The best shape of cluster for the Falicov–Kimball model on the square lattice of columnar dimers at n = 2/3

Spin-½ electrons move on an infinite two-dimensional lattice with sites A and B in each cell. Each cell's bonds, with the far end's cell offset in brackets, are of three types:
  α (dimers): A–B, with t↑ = 1
  β (between dimers): B–A(1,0), with t↑ = 0.7
  γ (between dimers): A–A(0,1), B–B(0,1), with t↑ = 0.7
Each site has four bonds.

  H = −Σ_bonds t↑ T↑_ij + Σ_sites U d_i,

with T↑_ij = c†_i↑ c_j↑ + h.c., n_i = n_i↑ + n_i↓ and d_i = n_i↑ n_i↓. Here U = 8. There are n = 2/3 electrons per site, or 4/3 per cell, with any magnetization, and e is the ground-state energy per site.

Which of these clusters of four sites gives the highest lower bound on e? Sites are named by position, so B10 is site B of cell (1,0).
  (a) A00 B00 A01 A10
  (b) A01 B01 A10 A11
  (c) A00 B00 B01 A11
  (d) A00 B00 B01 A10

Bounds are rounded outwards (lower ones down, upper ones up). Gaps come from the printed numbers.

Averaging a ground state over the lattice's symmetries keeps its energy and gives equivalent terms equal means. All sites are equivalent. So if a cluster operator h has the same total coefficient, for each type of term, as one cell of H − μ Σ n_i, then 2e − (4/3)μ = ⟨h⟩, which is at least the lowest level λ of h over all sectors of particle number and Sᶻ. Each bound has its own best μ, and a cluster's means refer to a mixture of the lowest states of h with the right density. A cell has one α bond, one β bond and two γ bonds, so with the sites numbered as listed, equal weights are:
cluster | bonds | shape | weight of a bond (α, β, γ) | of a site
(a) | α 12, β 24, γ 13 | path | 1, 1, 2 | 1/2
(b) | α 12, β 24, γ 34 | path | 1, 1, 2 | 1/2
(c) | α 12, β 34, γ 23 | path | 1, 1, 2 | 1/2
(d) | α 12, β 24, γ 23 | star | 1, 1, 2 | 1/2

Upper bounds come from trial states. Uncorrelated sites, filled at random so as to minimize just the on-site terms, have energy 0. A Hartree–Fock state (local spins up to 0.33, a net spin of 0.33 per site) gives e ≤ −0.5904. Separate strips holding 7/8 of the bonds, in matrix-product states of bond dimension 50, give e ≤ −0.5561. A gap is the distance from a lower bound to −0.5904, relative to the energy 0.5904 gained over the uncorrelated sites.

Each bound is at its best μ. N lists the particle numbers in one optimal mixture, with uncertified probabilities.
cluster | equal weights | optimized weights | gap | N | seconds
(a) | −0.9927 | −0.9276 | 57% | 2 (0.33), 3 (0.67) | 0.1
(b) | −1.0085 | −0.9646 | 63% | 2 (0.44), 3 (0.45), 4 (0.11) | 0.1
(c) | −0.9728 | −0.9175 | 55% | 2 (0.33), 3 (0.67) | 0.1
(d) | −0.9288 | −0.8736 | 48% | 2 (0.33), 3 (0.67) | <0.1

Cluster (d) is best either way. Reweighting helps (a) most, by 0.0651.

The weights of (b), at μ = 1.73, round to
  h = −T↑_12 − 0.7 T↑_24 − 1.4 T↑_34 + 3.87 d_1 + 2.97 d_2 + 4.89 d_3 + 4.27 d_4 − 0.67 n_1 − 0.76 n_2 − 0.93 n_3 − 1.1 n_4.
With 0, 1, 2, … electrons the lowest levels are about 0.00, −2.62, −4.235, −4.238, −4.238, −2.46, 0.15, 3.98, 9.08. The proved minimum gives e ≥ [−4.2381 + 1.73 × 4/3]/2 ≥ −0.9658. A separate certificate, not shown, has less rounded coefficients, and its own minimum over all particle numbers gives −0.9646.

The weights of (c), at μ = 1.5, round to
  h = −T↑_12 − 0.7 T↑_34 − 1.4 T↑_23 + 3.89 d_1 + 4.11 d_2 + 4 d_3 + 4 d_4 − 0.38 n_1 − 1.4 n_2 − 1.03 n_3 − 0.19 n_4.
The levels are about 0.00, −2.93, −3.834, −3.837, −3.789, −1.90, 1.18, 5.15, 10.00. The proved minimum gives e ≥ [−3.8369 + 1.5 × 4/3]/2 ≥ −0.9185. A separate certificate with less rounded coefficients gives −0.9175.

For (d), at μ = 0.79, h is the sum over rows of the coefficient times the average of the operators.
operators | equal share | mean at equal shares (uncertified) | optimized coefficient, rounded
d_i, total 16:
  d_1 | 1/4 | 0.00 | 4
  d_2 | 1/4 | 0.00 | 4
  d_3 | 1/4 | 0.00 | 4
  d_4 | 1/4 | 0.00 | 4
n_i, total −1.58:
  n_1 | 1/4 | 0.74 | 0
  n_2 | 1/4 | 0.50 | −1.4
  n_3 | 1/4 | 0.64 | −0.18
  n_4 | 1/4 | 0.79 | 0
The terms that leave no choice add −T↑_12 − 0.7 T↑_24 − 1.4 T↑_23.
The levels are about 0.00, −2.72, −2.800, −2.800, −2.53, −0.30, 3.62, 7.62, 12.84. The proved minimum gives e ≥ [−2.8005 + 0.79 × 4/3]/2 ≥ −0.8736. Equal weights let ⟨n_4⟩ exceed ⟨n_2⟩ by 0.29, and the optimum brings both to about 0.67.

The gap 0.2832 of (d) splits among the terms of H by the difference of their uncertified means:
term | coefficient per site | mean in the bound | in the best trial state | part of the gap
T↑_ij on α bonds | −0.5 | 0.5462 | 0.4962 | 0.025
T↑_ij on β bonds | −0.35 | 0.3823 | 0.3295 | 0.018
T↑_ij on γ bonds | −0.7 | 0.6667 | 0.3244 | 0.240
d_i | 8 | 0.0000 | 0.0000 | 0.000

Two shapes can share H, each adding its own λ. Pairing (d) with (a), (b) or (c) gains nothing at this precision.

Result: −0.8736 ≤ e ≤ −0.5904, a gap of 48%. The lower bound comes from cluster (d), as worked above.

With U tripled, the optimized bounds become (a) −0.9276, (b) −0.9421, (c) −0.9175 and (d) −0.8736, so the lead is unchanged.